Order of two Bloch levels at X in an orthorhombic lattice with space group Pcca

A particle in the infinite continuum has H = −∇² + V, with

V = 0.6 C₁ − 1.5 C₂ + C₃
C₁ = cos y
C₂ = cos x sin y sin z
C₃ = sin 2x sin y cos z

The coordinates are the phases bᵢ·r of the cell's reciprocal basis, so ∇² = ∂x² + 0.75∂y² + 1.25∂z², with energies in units of ħ²b₁²/2m. Reciprocal vectors G = (h, j, l) have integer entries, and |G|² = h² + 0.75j² + 1.25l².

At Bloch vector k = (1/2, 0, 0), sector A is even under (x, y, z) → (x, −y, z + π), and odd under (−x, −y, −z). Sector B is odd under (−x + π, y, z + π) and (x, −y, z + π). Bound their lowest levels, E_A and E_B, and Δ = E_B − E_A.

Bounds are rounded outwards (lower ones down, upper ones up), and each term in a sum's upper bound is rounded up. Percentages and bounds on Δ come from the printed numbers.

Term by term V ≥ −(0.6×1 + 1.5×1 + 1×1) = −3.1, and subdividing the cell proves V ≥ v = −1.68.

Sector A has symmetrized waves of kinetic energy 0.25, 1, 2.25, …, of which eight are needed.

function | kinetic energy t | mean square
f₁ = sin(x/2) | 0.25 | 1/2
f₂ = sin(x/2) cos y | 1 | 1/4
f₃ = cos(x/2 + z) sin y | 2.25 | 1/4
f₄ = cos(x/2 − z) sin y | 2.25 | 1/4
f₅ = cos(3x/2 + z) sin y | 4.25 | 1/4
f₆ = cos(3x/2 − z) sin y | 4.25 | 1/4
f₇ = cos(5x/2 + z) sin y | 8.25 | 1/4
f₈ = cos(5x/2 − z) sin y | 8.25 | 1/4

C₁f₁ = f₂
C₂f₁ = (1/4) f₃ − (1/4) f₄ − (1/4) f₅ + (1/4) f₆
C₃f₁ = (1/4) f₅ + (1/4) f₆ − (1/4) f₇ − (1/4) f₈
Vf₁ = 0.6 f₂ − 0.375 f₃ + 0.375 f₄ + 0.625 f₅ − 0.125 f₆ − 0.25 f₇ − 0.25 f₈

So f₁ has energy θ = 0.25, and squared couplings (after normalization) w₂ = 0.6²/2 = 0.18, w₃ = 0.375²/2 = 0.0703125, w₄ = 0.375²/2 = 0.0703125, w₅ = 0.625²/2 = 0.1953125, w₆ = 0.125²/2 = 0.0078125, w₇ = 0.25²/2 = 0.03125 and w₈ = 0.25²/2 = 0.03125. W = V − v is nonnegative with mean 1.68 in f₁, so Cauchy–Schwarz gives W ≥ |Wf₁⟩⟨Wf₁|/⟨f₁, Wf₁⟩ (Aronszajn). This rank-one term lifts the lowest level of −∇² + v from −1.43 to at least E, for any E between that and the next level, −0.68, at which Σ w/(t + v − E) ≤ 1.68²/(E + 1.43) − 1.68. At E = −0.76 the left side is 0.18/0.08 + 0.140625/1.33 + 0.203125/3.33 + 0.0625/7.33 ≤ 2.250 + 0.106 + 0.061 + 0.009 = 2.426 and the right is at least 2.532, so E_A ≥ −0.76. V averages 0 in f₂, so f₁ + u f₂ has energy (0.25 + 0.6 u + 0.5 u²)/(1 + 0.5 u²), and u = −0.64 gives E_A ≤ 0.06.

Sector B starts at t = 1, 1.5, 1.5, …, of which 14 are needed.

function | t | mean square
g₁ = cos(x/2) sin y − sin(x/2) sin y | 1 | 1/2
g₂ = cos(x/2 + z) + sin(x/2 − z) | 1.5 | 1
g₃ = sin(x/2 + z) + cos(x/2 − z) | 1.5 | 1
g₄ = cos(x/2) sin 2y − sin(x/2) sin 2y | 3.25 | 1/2
g₅ = cos(3x/2 + z) − sin(3x/2 − z) | 3.5 | 1
g₆ = sin(3x/2 + z) − cos(3x/2 − z) | 3.5 | 1
g₇ = cos(x/2 + z) cos 2y + sin(x/2 − z) cos 2y | 4.5 | 1/2
g₈ = sin(x/2 + z) cos 2y + cos(x/2 − z) cos 2y | 4.5 | 1/2
g₉ = cos(3x/2 + z) cos 2y − sin(3x/2 − z) cos 2y | 6.5 | 1/2
g₁₀ = sin(3x/2 + z) cos 2y − cos(3x/2 − z) cos 2y | 6.5 | 1/2
g₁₁ = cos(5x/2 + z) + sin(5x/2 − z) | 7.5 | 1
g₁₂ = sin(5x/2 + z) + cos(5x/2 − z) | 7.5 | 1
g₁₃ = cos(5x/2 + z) cos 2y + sin(5x/2 − z) cos 2y | 10.5 | 1/2
g₁₄ = sin(5x/2 + z) cos 2y + cos(5x/2 − z) cos 2y | 10.5 | 1/2

C₁g₁ = (1/2) g₄
C₂g₁ = −(1/8) g₂ + (1/8) g₃ + (1/8) g₅ + (1/8) g₆ + (1/8) g₇ − (1/8) g₈ − (1/8) g₉ − (1/8) g₁₀
C₃g₁ = −(1/8) g₅ + (1/8) g₆ + (1/8) g₉ − (1/8) g₁₀ + (1/8) g₁₁ + (1/8) g₁₂ − (1/8) g₁₃ − (1/8) g₁₄
Vg₁ = 0.1875 g₂ − 0.1875 g₃ + 0.3 g₄ − 0.3125 g₅ − 0.0625 g₆ − 0.1875 g₇ + 0.1875 g₈ + 0.3125 g₉ + 0.0625 g₁₀ + 0.125 g₁₁ + 0.125 g₁₂ − 0.125 g₁₃ − 0.125 g₁₄

Here θ = 1, and w₂ = 0.1875²×2 = 0.0703125, w₃ = 0.1875²×2 = 0.0703125, w₄ = 0.3² = 0.09, w₅ = 0.3125²×2 = 0.1953125, w₆ = 0.0625²×2 = 0.0078125, w₇ = 0.1875² = 9/256, w₈ = 0.1875² = 9/256, w₉ = 0.3125² = 25/256, w₁₀ = 0.0625² = 1/256, w₁₁ = 0.125²×2 = 0.03125, w₁₂ = 0.125²×2 = 0.03125, w₁₃ = 0.125² = 0.015625 and w₁₄ = 0.125² = 0.015625. Now W has mean 1.68, and E = −0.22 lies between −0.68 and −0.18. The sum is 0.140625/0.04 + 0.09/1.79 + 0.203125/2.04 + 0.0703125/3.04 + 0.1015625/5.04 + 0.0625/6.04 + 0.03125/9.04 ≤ 3.516 + 0.051 + 0.100 + 0.024 + 0.021 + 0.011 + 0.004 = 3.727, against 1.68²/0.46 − 1.68 ≥ 4.455, so E_B ≥ −0.22. V averages 0 in g₂, so g₁ + u g₂ has energy (1 + 0.75 u + 3 u²)/(1 + 2 u²), and u = −0.31 gives E_B ≤ 0.89.

So far −0.28 ≤ Δ ≤ 1.65, which leaves the order open. Now let P project on a sector's n functions of least kinetic energy, listed above or not. Ritz's upper bound ignores the rest. Schur's lower bound keeps the couplings to them, but lowers V to −1.68 among them. Aronszajn's lowers W = V + 1.68 ≥ 0 to WP(PWP)⁻¹PW, and also bounds the second level, which Temple's inequality needs.

sector | n | Ritz (upper) | Schur | Aronszajn | Temple | (upper − best lower)/splitting | time
A | 1 | 0.25 | −0.87 | −0.76 | no bound | 150% | 4 ms
A | 5 | 0.005 | −0.083 | −0.077 | −0.284 | 12% | 5 ms
A | 11 | −0.040 | −0.056 | −0.056 | −0.125 | 2.4% | 6 ms
A | 25 | −0.0450 | −0.0541 | −0.0539 | −0.1011 | 1.3% | 8 ms
A | 64 | −0.052345 | −0.052417 | −0.052416 | −0.053392 | 0.011% | 17 ms
A | 144 | −0.05240953 | −0.05241027 | −0.05241027 | −0.05242719 | 0.00011% | 56 ms
B | 1 | 1.00 | −0.31 | −0.22 | no bound | 181% | 5 ms
B | 3 | 0.80 | 0.30 | 0.41 | no bound | 58% | 5 ms
B | 7 | 0.72 | 0.54 | 0.56 | −0.06 | 24% | 6 ms
B | 16 | 0.650 | 0.613 | 0.615 | 0.321 | 5.2% | 6 ms
B | 36 | 0.6257 | 0.6210 | 0.6211 | 0.5556 | 0.68% | 10 ms
B | 83 | 0.621765 | 0.621740 | 0.621741 | 0.620956 | 0.0036% | 20 ms
B | 188 | 0.62174280 | 0.62174250 | 0.62174250 | 0.62172768 | 4.5×10⁻⁵% | 80 ms

Hence 0.67415203 ≤ Δ ≤ 0.67415307, and A is lower. Among all the levels at this k (uncertified), E_A is shared by bands 1 and 2 and E_B is shared by bands 3 and 4.

First-order perturbation theory gives Δ = 0.75. Second order gives 0.25 − 0.18/0.75 − 0.140625/2 − 0.203125/4 − 0.0625/8 ≈ −0.119 for A, which is provably too low, by about 9.9% of |Δ|. For B it gives 1 − 0.140625/0.5 − 0.09/2.25 − 0.203125/2.5 − 0.0703125/3.5 − 0.1015625/5.5 − 0.0625/6.5 − 0.03125/9.5 ≈ 0.546, which is provably too low, by about 11% of |Δ|.

Against E_B ≈ 0.6217, at n = 7 the Ritz value, 0.7177, is 0.0960 too high and the Schur bound, 0.5427, is 0.0790 too low. The omitted part of the state has mean kinetic energy 4.3 and mean potential −0.3 (uncertified), where the bound assumes −1.68. Giving every omitted function the least of their kinetic energies, 3.5, makes the Schur bound 0.4328, which multiplies its error by 2.4. Using the floor −3.1 instead makes the Schur bound 0.0913, which multiplies its error by 6.7.